Bounds on the magnetization curve of the spin-1 Heisenberg antiferromagnet on the square-octagon lattice with the short diagonals of its octagons, J = (1, 1/2, 1)

Spins 1 sit on the infinite square-octagon lattice with the short diagonals of its octagons. Its 2D cell has four sites (A1 to A4), and A4(1,0) is A4 shifted by (1,0) cells. Each cell's 14 bonds form three symmetry classes:
class 1, J₁ = 1: A1–A2, A1–A4(1,0), A2–A3, A3–A4(1,0) (making squares)
class 2, J₂ = 1/2: A1–A3(0,−1), A2–A4 (making dimers)
class 3, J₃ = 1: A1–A2(1,0), A1–A2(0,−1), A1–A4, A1–A4(1,−1), A2–A3(−1,0), A2–A3(0,−1), A3–A4, A3–A4(1,1) (short diagonals, making separate nets)
H = Σ J Sᵢ·Sⱼ − h Σ Sᶻᵢ counts each bond once, with ħ = 1. Bound the ground-state energy per site e at every h ≥ 0, and the field h* at which all spins become polarized.

Decimal bounds and ranges are rounded outwards (lower ends down, upper ends up). Gaps come from the rounded bounds.

Let c₁, c₂, c₃ be the mean of ⟨S·S⟩ over each class, and m that of ⟨Sᶻ⟩. Then e = c₁ + (1/4)c₂ + 2c₃ − hm. A piece with total spin T has Tᶻ ≤ T, so any rising line under its levels, plotted against T, is an operator inequality in Tᶻ. Averaged over the piece's symmetry copies, it holds for these means in any state. S₁, S₂, … are a piece's spins as listed, and a sum of spins shares its letter with its quantum number.

The bond A1–A2 has levels −2, −1, 1 at T = 0, 1, 2, so c₁ ≥ max[−2, 2m − 2, 4m − 3].
The bond A1–A3(0,−1) likewise gives c₂ ≥ max[−2, 2m − 2, 4m − 3].
The bond A1–A2(1,0) likewise gives c₃ ≥ max[−2, 2m − 2, 4m − 3].
(a) On the six-arm star {A1, A2, A4, A2(1,0), A2(0,−1), A4(1,0), A4(1,−1)}, K = S₂+…+S₇ and T = S₁+K give S₁·K = (1/2)T(T+1) − (1/2)K(K+1) − 1. Its lowest level for each T is −2, −3, −4, −5, −6, −7, −1, 6 at T = 0, 1, 2, 3, 4, 5, 6, 7, and Tᶻ averages to 7m. So
  2c₁ + 4c₃ ≥ max[−7, 42m − 37, 49m − 43].
(b) On the triangle {A1, A2, A4}, T = S₁+S₂+S₃ gives S₁·S₂ + S₁·S₃ + S₂·S₃ = (1/2)T(T+1) − 3. Its lowest level for each T is −3, −2, 0, 3 at T = 0, 1, 2, 3, and Tᶻ averages to 3m. So
  c₁ + c₂ + c₃ ≥ max[−3, 3m − 3, 6m − 4, 9m − 6].
(c) On the square {A1, A3, A4, A2(1,0)} (opposite corners first), K = S₁+S₂, L = S₃+S₄ and T = K+L give K·L = (1/2)T(T+1) − (1/2)L(L+1) − (1/2)K(K+1). Its lowest level for each T is −6, −5, −3, 0, 4 at T = 0, 1, 2, 3, 4, and Tᶻ averages to 4m. So
  4c₃ ≥ max[−6, 4m − 6, 8m − 7, 12m − 9, 16m − 12].
(d) The square {A1, A3, A2, A4(1,0)} (opposite corners first) has the levels of (c), and Tᶻ averages to 4m. So
  4c₁ ≥ max[−6, 4m − 6, 8m − 7, 12m − 9, 16m − 12].

Minimizing e under these, with c₁ ≤ 1, c₂ ≤ 1, c₃ ≤ 1 and |m| ≤ 1, gives a broken line:
h | optimal c₁, c₂, c₃ | optimal m | e ≥
0 to 1 | −1/2, −1, −3/2 | 0 | −15/4
1 to 5/4 | −1, 0, −5/4 | 1/4 | −7/2 − (1/4)h
5/4 to 23/4 | −7/6, 5/24, −7/6 | 7/24 | −331/96 − (7/24)h
23/4 to 13/2 | −13/12, 1/6, −13/12 | 1/3 | −77/24 − (1/3)h
13/2 to 9 | −3/4, 1/2, −3/4 | 1/2 | −17/8 − (1/2)h
9 to 39/4 | −1/4, 1/2, −1/4 | 2/3 | −5/8 − (2/3)h
39/4 to 49/4 | 0, 3/4, 0 | 3/4 | 3/16 − (3/4)h
above 49/4 | 1, 1, 1 | 1 | 13/4 − h
As e is concave in h, and its slope is at least −1, only the corners need proof, each by a positive combination of the inequalities. For example:
  h = 0: e = (3/4)(c₁ + 2c₃) + (1/4)(c₁ + c₂ + c₃) + (1/4)c₃ ≥ −21/8 − 3/4 − 3/8 = −15/4
  h = 13/2: e = (1/4)(c₁ + c₂ + c₃ − 6m) + (7/4)(c₃ − 2m) + (3/4)(c₁ − 2m) ≥ −1 − 49/16 − 21/16 = −43/8
  h = 49/4: e = (3/4)(c₁ − 4m) + (7/4)(c₃ − 4m) + (1/4)(c₁ + c₂ + c₃ − 9m) ≥ −9/4 − 21/4 − 3/2 = −9

Trial states give upper bounds. In the cone state the spins have azimuth 0° at A1, 180° at A2, 0° at A3, 180° at A4 in every cell, and one polar angle θ. So e ≤ −(11/4) sin²θ + (13/4) cos²θ − h cos θ, which is least at cos θ = (1/12)h, up to 1.
State 1 has A1 and A3 down and the rest up: c₁ = −1, c₂ = 1, c₃ = −1 and m = 0, so e ≤ −11/4.
State 2 has all spins up: c₁ = 1, c₂ = 1, c₃ = 1 and m = 1, so e ≤ 13/4 − h.

The pieces are added one at a time below. Gaps are relative to 2.750, the size of the trial energy at h = 0. The last column is what the inequalities allow once e is at most the trial energy, before that is rounded.
h | e ≥ from bonds | with (a) | with (b) | with (c) | with (d) | e ≤ | gap | m over its saturated value
0 | −6.500 | −4.000 | −3.875 | −3.750 | −3.750 | −2.750 (state 1) | 36% | ≤ 0.41
2 | −6.500 | −4.625 | −4.125 | −4.063 | −4.032 | −2.916 (cone) | 41% | ≤ 0.53
4 | −6.500 | −5.459 | −4.959 | −4.730 | −4.615 | −3.416 (cone) | 44% | ≤ 0.65
6 | −6.500 | −6.292 | −5.792 | −5.396 | −5.209 | −4.250 (cone) | 35% | 0.10 to 0.76
8 | −7.250 | −7.250 | −6.750 | −6.313 | −6.125 | −5.416 (cone) | 26% | 0.23 to 0.85
10 | −8.250 | −8.250 | −7.750 | −7.355 | −7.313 | −6.916 (cone) | 14% | 0.44 to 0.93
12 | −9.250 | −9.250 | −8.834 | −8.813 | −8.813 | −8.750 (state 2) | 2.3% | 0.72 to 1.00

Above h = 49/4 the lower bound equals the polarized state's energy, so h* ≤ 49/4. The cone is lower than that state up to h = 12. So 12.000 ≤ h* ≤ 12.250.